The order of the levels of the smeared Cornell potential for bottom–charm mesons

In the continuum in three dimensions, H = −0.4∇² + V(r), in GeV and GeV⁻¹, for a reduced mass of 1.25, with V(r) = −0.6 erf(2r)/r + 0.18r. A level's label starts with its number of radial nodes plus one. In what order do the lowest levels come, and how short a proof does each step have?

Bounds are rounded outwards (lower ones down, upper ones up), and each staircase's heights away from the curve that it bounds, sometimes with an extra margin. Gaps between levels come from the printed numbers.

At a fixed energy ε, the reduced radial function obeys w″ = Qw, with Q = ℓ(ℓ + 1)/r² + 2.5(V − ε). By Sturm's theorem its zeros count the sector's levels below ε, and raising Q can only remove zeros. So a staircase above Q can prove that one level is below ε, and a staircase below Q that the next is above. The table lists consecutive levels from a validated integration, with the running number of states, not counting spin. It then gives the uncertified kinetic energy, the gap to the next level, between the middles of their intervals and relative to the lower one's kinetic energy, a separating ε, and the fewest steps found for the two staircases, with at most 60 each and round radii.

level | E between | states | ⟨T⟩ | gap | ε | steps
1s | 0.1174 and 0.1175 | 1 | 0.344 | 121% | 0.41 | 4 + 3
1p | 0.5331 and 0.5332 | 4 | 0.363 | 45% | 0.61 | 11 + 11
2s | 0.6954 and 0.6955 | 5 | 0.402 | 29% | 0.75 | 19 + 6
1d | 0.8104 and 0.8105 | 10 | 0.402 | 35% | 0.88 | 10 + 11
2p | 0.9492 and 0.9493 | 13 | 0.453 | 19% | 1.01 | 18 + 15
1f | 1.0348 and 1.0349 | 20 | 0.450 | 12% | 1.06 | 21 + 36
3s | 1.0902 and 1.0903 | 21 | 0.493 | 15% | 1.13 | 28 + 22
2d | 1.1648 and 1.1649 | 26 | 0.497 | 14% | 1.21 | 22 + 15
1g | 1.2319 and 1.2320 | 35 | 0.499 | – | – | –

Two of these pairs of staircases are written out below. On a step of height ±k², let a be k times its length. Then y = w′/w becomes k(y + k tanh a)/(k + y tanh a) for +k², and k(y − k tan a)/(k + y tan a) for −k². w starts at zero, and the last step adds a zero if it's entered with y < −k. A wall is an infinitely high step, which starts w at zero or ends the count. Each row gives the radius where a step ends, its height (proved in interval arithmetic), a, the new y and the zeros so far. The proof itself uses unrounded a and y.

For 1p < 0.61, Q = 2/r² − 1.525 + 0.45r − 1.5 erf(2r)/r, and a staircase above Q must give at least one zero:
r | height | a | y | zeros
0.33 | wall | – | ∞ | 0
0.61 | 14.038 | 1.049 | 4.795 | 0
0.89 | 1.874 | 0.3833 | 2.322 | 0
1.2 | −0.265 | 0.1596 | 1.297 | 0
2.1 | −0.84 | 0.8249 | 0.1206 | 0
2.6 | −0.636 | 0.3987 | −0.2025 | 0
3.1 | −0.405 | 0.3182 | −0.4603 | 0
3.7 | −0.119 | 0.2070 | −0.7401 | 0
4.5 | 0.266 | 0.4126 | −1.226 | 0
6.7 | 1.311 | 2.519 | 1.681 | 1
∞ | wall | – | – | 1

For 2s > 0.61, Q = −1.525 + 0.45r − 1.5 erf(2r)/r, and a staircase below Q must give at most one zero:
r | height | a | y | zeros
0.46 | −4.92 | 1.020 | 1.361 | 0
0.72 | −3.95 | 0.5167 | 0.1670 | 0
1 | −3.2 | 0.5009 | −0.7728 | 0
2 | −2.57 | 1.603 | 3.068 | 1
2.55 | −1.38 | 0.6461 | 0.7349 | 1
2.95 | −0.97 | 0.3940 | 0.2484 | 1
3.4 | −0.71 | 0.3792 | −0.07815 | 1
3.8 | −0.44 | 0.2653 | −0.2669 | 1
4.4 | −0.21 | 0.2750 | −0.4741 | 1
5.3 | 0.11 | 0.2985 | −0.6455 | 1
∞ | 0.57 | – | k ≈ 0.7550 | 1

For 2s < 0.75, Q = −1.875 + 0.45r − 1.5 erf(2r)/r, and a staircase above Q must give at least two zeros:
r | height | a | y | zeros
0.45 | −4.32 | 0.9353 | 1.533 | 0
0.63 | −3.79 | 0.3504 | 0.6378 | 0
0.81 | −3.32 | 0.3280 | 0.01594 | 0
0.99 | −2.93 | 0.3081 | −0.5272 | 0
1.2 | −2.58 | 0.3373 | −1.232 | 0
1.55 | −2.14 | 0.5120 | −3.902 | 0
2.55 | −1.31 | 1.145 | 0.9869 | 1
2.8 | −1.15 | 0.2681 | 0.5526 | 1
3.1 | −0.96 | 0.2939 | 0.2187 | 1
3.3 | −0.84 | 0.1833 | 0.04669 | 1
3.6 | −0.67 | 0.2456 | −0.1562 | 1
3.9 | −0.5 | 0.2121 | −0.3239 | 1
4.1 | −0.39 | 0.1249 | −0.4304 | 1
4.4 | −0.23 | 0.1439 | −0.5745 | 1
4.8 | −0.02 | 0.05657 | −0.7566 | 1
5.3 | 0.23 | 0.2398 | −1.024 | 1
6 | 0.58 | 0.5331 | −1.894 | 1
8.1 | 1.59 | 2.648 | 1.326 | 2
∞ | wall | – | – | 2

For 1d > 0.75, Q = 6/r² − 1.875 + 0.45r − 1.5 erf(2r)/r, and a staircase below Q must give no zeros:
r | height | a | y | zeros
1.1 | 2.217 | 1.638 | 1.606 | 0
1.65 | 0.162 | 0.2214 | 0.9061 | 0
3.6 | −0.395 | 1.226 | −0.1680 | 0
4.4 | −0.209 | 0.3657 | −0.3993 | 0
5.5 | 0.073 | 0.2972 | −0.5603 | 0
∞ | 0.525 | – | k ≈ 0.7246 | 0